The best order of 7 unequal ions on a ring

7 classical particles move on a circle of radius 1: 3 of kind A (charge q = 1), 1 of kind B (charge q = 2), 2 of kind C (charge q = 3) and 1 of kind D (charge q = 6). A pair at chord distance r adds qq′/r. Find the order in the ground state, and enclose its energy E₀.

Bounds, including the cost of other orders, are rounded outwards (lower ones down, upper ones up), and the closest rival's energy down and its slack up. Percentages come from the printed bounds.

Clusters first. Each pair is best off diametrically opposite, which gives AA 3 × 0.5, AB 3 × 1, AC 6 × 1.5, AD 3 × 3, BC 2 × 3, BD 1 × 6, CC 1 × 4.5, CD 2 × 9. So E₀ ≥ 57. The sum of a triple's three such pair energies has the minimum (certified as below) AAA 1.732 (×1), AAB 2.859 (×3), AAC 3.954 (×6), AAD 7.158 (×3), ABC 6.228 (×6), ABD 11.073 (×3), ACC 8.437 (×3), ACD 14.895 (×6), BCC 12.079 (×1), BCD 20.409 (×2), CCD 25.733 (×1). Each pair lies in 5 triples, and dividing the total by 5 gives E₀ ≥ 63.88. The 35 clusters of 4, divided by 10, give 69.37. The 21 clusters of 5, divided by 10, give 74.08.

In a fixed cyclic order a pair's angle θ stays between 0 and 2π, and with r = 2 sin(θ/2) its energy has a second derivative of at least (1/8)qq′. Under shifts δ with Σqδ = 0, the pairs' Taylor terms ½ × (1/8)qq′(δ − δ′)² add up to (17/16)Σqδ², as Σq = 17. So trial angles with net torques G (per radian) bound their whole order by E ≥ E_trial − Σ (4/17)G²/q. Take ABCACAD at 0, 40.2, 95.6, 141.3, 187.1, 234.6, 297.7 degrees. For each later particle, a row gives the distance, the pair energy and the torque on that particle, each calculated from the angles.
A₁ | 0.687, 2.909855, 3.9758 | 1.482, 2.024825, 0.918 | 1.887, 0.529935, 0.093 | 1.996, 1.502884, −0.0466 | 1.777, 0.562672, −0.1452 | 1.035, 5.799563, −4.7976
B₂ | 0.93, 6.453805, 6.1463 | 1.544, 1.295036, 0.5328 | 1.917, 3.129657, 0.465 | 1.984, 1.007948, −0.0637 | 1.56, 7.693447, −3.0873
C₃ | 0.777, 3.862794, 4.5834 | 1.433, 6.282267, 3.06 | 1.873, 1.601414, 0.2994 | 1.963, 9.170009, −0.8954
A₄ | 0.778, 3.854813, 4.5628 | 1.454, 0.687593, 0.3245 | 1.958, 3.064767, 0.3201
C₅ | 0.805, 3.724425, 4.2322 | 1.644, 10.946987, 3.79
A₆ | 1.046, 5.73348, 4.6689
particle | G | slack
A₁ | 0.0026 | 1.6×10⁻⁶
B₂ | −0.0173 | 3.5×10⁻⁵
C₃ | 0.0169 | 2.2×10⁻⁵
A₄ | 0.0018 | 7.6×10⁻⁷
C₅ | 0.019 | 2.8×10⁻⁵
A₆ | −0.0217 | 0.00011
D₇ | −0.0013 | 6.6×10⁻⁸
The rows' pair energies sum to 13.329734 + 19.579893 + 20.916484 + 7.607173 + 14.671412 + 5.73348. The minimum for ABCACAD is therefore in [81.83797, 81.83818].

trial for ABCACAD | lower | upper | gap/E₀
equal spacing | 73.5 | 82.9 | 11%
equilibrium rounded to 5° | 81.66 | 81.90 | 0.29%
equilibrium rounded to 1° | 81.811 | 81.842 | 0.038%
equilibrium rounded to 0.1° | 81.83797 | 81.83818 | 0.00026%
Measured from the final upper bound, the cluster bounds leave 30%, 22%, 15% and 9.5%.

The closest rival, AACBCAD, taken at 0, 31.1, 76.3, 131.9, 187.8, 235.4, 298.5, has the torques −0.011, 0.006, 0.001, −0.007, −0.003, −0.016, 0.029, so it can't go below its energy less its slack, 81.8725 − 0.0002 = 81.8723. Certifying all 30 orders (up to rotation and reflection) at their equilibria, in interval arithmetic, took 0.05 s. The table has the lowest 14 and the highest two.
rank | order | spacings, each to the nearest degree | E, at least
1 | ABCACAD | 40, 55, 46, 46, 47, 63, 62 | 81.83815
2 | AACBCAD | 31, 45, 56, 56, 48, 63, 61 | 81.8725
3 | ABCADAC | 39, 55, 47, 63, 63, 47, 45 | 81.8748
4 | AACCBAD | 31, 45, 64, 56, 40, 62, 61 | 81.8872
5 | ABACCAD | 40, 38, 45, 64, 48, 63, 62 | 81.8968
6 | ABDACAC | 39, 74, 63, 47, 46, 45, 45 | 81.9074
7 | AABCCAD | 31, 38, 55, 64, 48, 63, 61 | 81.9337
8 | AACACBD | 31, 45, 45, 46, 57, 74, 61 | 81.9353
9 | AACCABD | 31, 45, 63, 46, 39, 74, 62 | 81.951
10 | AACADBC | 30, 44, 47, 63, 74, 57, 44 | 81.995
11 | ABACACD | 40, 38, 45, 46, 46, 83, 62 | 82.027
12 | AABDACC | 30, 38, 73, 63, 48, 64, 44 | 82.028
13 | AACBACD | 31, 45, 55, 39, 46, 83, 62 | 82.049
14 | AAACCBD | 30, 29, 44, 64, 57, 75, 61 | 82.058
29 | AAABDCC | 29, 29, 38, 73, 84, 64, 44 | 82.338
30 | AAABCDC | 29, 28, 37, 55, 83, 83, 44 | 82.432
The first equilibrium's energy is at most 81.83816. So 81.83815 ≤ E₀ ≤ 81.83816, and the ground state is ABCACAD. Any inequivalent order costs at least 0.034 more, about 0.042% of E₀.